²⁰³Pb in the i13/2–p3/2–f5/2–p1/2 shell model with a Gaussian force, spin 1/2

²⁰³Pb is modelled as 21 neutrons outside an inert ¹⁸²Pb core, in the finite basis of the orbits 0i13/2, 2p3/2, 1f5/2 and 2p1/2 at ε = 0, 0.7, 1 and 1.6 MeV. They interact only through the force v exp(−r₁₂²/b²), for oscillator orbitals of length b, with v = −30 MeV in spin singlets and 6 MeV in triplets. Bound E, the lowest of the 89 levels with spin I = 1/2 and either parity.

Bounds are rounded outwards (lower ones down, upper ones up). Gaps come from the printed numbers, and each set of other percentages is rounded to sum to 100%, counting any unlisted rest.

Some diagonal elements of the interaction V, in MeV:
p3/2–p3/2, J = 0, 2: −1.23, −0.31
p3/2–f5/2, J = 1…4: 0.20, −0.02, −0.01, −0.52
p3/2–p1/2, J = 1, 2: 0.15, −0.77
f5/2–f5/2, J = 0, 2, 4: −0.80, −0.29, −0.09
f5/2–p1/2, J = 2, 3: −0.43, 0.03
p1/2–p1/2, J = 0: −0.54
Between J = 0 pairs in i13/2, p3/2, f5/2, p1/2, V ≈ [−1.13, −0.23, −0.47, −0.18; −0.23, −1.23, −0.49, −0.98; −0.47, −0.49, −0.80, −0.32; −0.18, −0.98, −0.32, −0.54].

Average over all determinants of (i13/2)¹⁴ (p3/2)⁴ (f5/2)³. Pair counts times means of the unrounded V are 91·(−0.1376) for i13/2–i13/2, 56·(−0.0826) for i13/2–p3/2, 42·(−0.1150) for i13/2–f5/2, 6·(−0.4619) for p3/2–p3/2, 12·(−0.1761) for p3/2–f5/2 and 3·(−0.1998) for f5/2–f5/2. With Σε = 5.8, this centroid, taken without regard to spin, is −21.66.

H is the sum over 210 pairs of V + (ε₁ + ε₂)/20, whose lowest eigenvalues are at least −2.262 (J = 0⁺), −1.398 (J = 2⁺), −1.088 (J = 0⁺), −0.650 (J = 2⁺) and −0.536 (J = 4⁺). So E ≥ 210·(−2.262) ≥ −475.02. By Sasaki's bound one pair state holds at most (21 − 1)/2 = 10 pairs, so filling the multiplets gives E ≥ 10·(−2.262) + 50·(−1.398) + 10·(−1.088) + 50·(−0.650) + 90·(−0.536) ≥ −184.14.

Minimizing ⟨H⟩ over two-body density matrices that obey necessary conditions gives a lower bound. Coupled to good angular momentum, the matrix has 67 entries, with ⟨I²⟩ = 3/4. D, Q and G require ⟨O†O⟩ ≥ 0 for O = aa, a†a† and a†a, and T1 and T2 require ⟨O†O + OO†⟩ ≥ 0 for a†a†a† and a†a†a, in blocks labelled by the rank and parity of O. Where a row's optimum clearly violates a block not yet imposed, one is named.
conditions | blocks, largest size | E ≥ | gap | violated eigenvalue | time
D | 15, 6 | −403.96 | 26085% | G(1⁺): −53 | 30 ms
DQ | 30, 6 | −37.72 | 1000% | G(1⁺): −1.5 | 50 ms
DG | 35, 9 | −24.42 | 89% | Q(0⁺): −0.48 | 70 ms
DQG | 50, 9 | −24.28 | 79% | T2(5/2⁻): −0.076 | 70 ms
+T1 | 80, 16 | −24.28 | 79% | T2(5/2⁻): −0.076 | 0.2 s
+T2 | 115, 50 | −24.21 | 75% | – | 2 s
From above, diagonalization in the better parity sector (2,046 states, 1 s) gives −23.12. So −24.21 ≤ E ≤ −23.12 MeV, with the lower bound from the +T2 row, whose own certificate isn't printed. Gaps to that upper bound are shares of 1.46 MeV, the trial state's gain below the centroid.

In the trial state, the DQG certificate's squares make up its gap of 1.16 MeV (G 95%, Q 5%). Of its 20 G blocks, these matter most. Listed, from unrounded values, are the lowest eigenvalue at the DQ optimum, the MeV lost if the block is dropped, its squares' value in the trial state, and the main transitions in its leading square.
block | eigenvalue | loss | value | transitions
(1⁺) | −1.53 | 4.3 | 0.49 | 25% i13/2→i13/2, 20% p3/2→p3/2, 20% p1/2→p3/2
(3⁺) | −1.44 | 0.44 | 0.20 | 53% i13/2→i13/2, 24% p3/2→p3/2, 9% f5/2→f5/2
(4⁻) | −0.11 | 0.050 | 0.01 | 86% f5/2→i13/2, 14% i13/2→f5/2
(2⁺) | −1.49 | 0.038 | 0.25 | 32% f5/2→p3/2, 31% p1/2→p3/2, 12% p3/2→f5/2
(5⁻) | −0.14 | 0.010 | 0.02 | 48% p3/2→i13/2, 29% f5/2→i13/2, 18% i13/2→p3/2
(5⁺) | −0.65 | 0.0092 | 0.003 | 91% i13/2→i13/2, 9% f5/2→f5/2

The orbits' occupations (uncertified), and the number of pairs in the fullest J = 0 state:
optimum | i13/2 | p3/2 | f5/2 | p1/2 | pairs
DQ | 13.24 | 2.07 | 4.71 | 0.98 | 9.14
DQG | 12.87 | 3.33 | 3.80 | 1.01 | 2.46
+T1 | 12.87 | 3.33 | 3.80 | 1.01 | 2.46
+T2 | 12.94 | 3.32 | 3.67 | 1.07 | 2.49
diagonalization | 13.07 | 3.63 | 3.28 | 1.02 | 2.05

The lowest level of each of these spins, with the same H, has these two lower bounds and upper bound:
I | DQG | +T2 | E ≤
1/2 | −24.28 | −24.21 | −23.12
3/2 | −24.27 | −24.20 | −22.95
5/2 | −24.26 | −24.18 | −23.40
7/2 | −24.24 | −24.15 | −22.59
9/2 | −24.22 | −24.11 | −22.49
11/2 | −24.19 | −24.05 | −22.38
13/2 | −24.15 | −23.98 | −23.24
These figures can't order I = 1/2, 3/2, 7/2, 9/2, 11/2 or 13/2 against I = 5/2.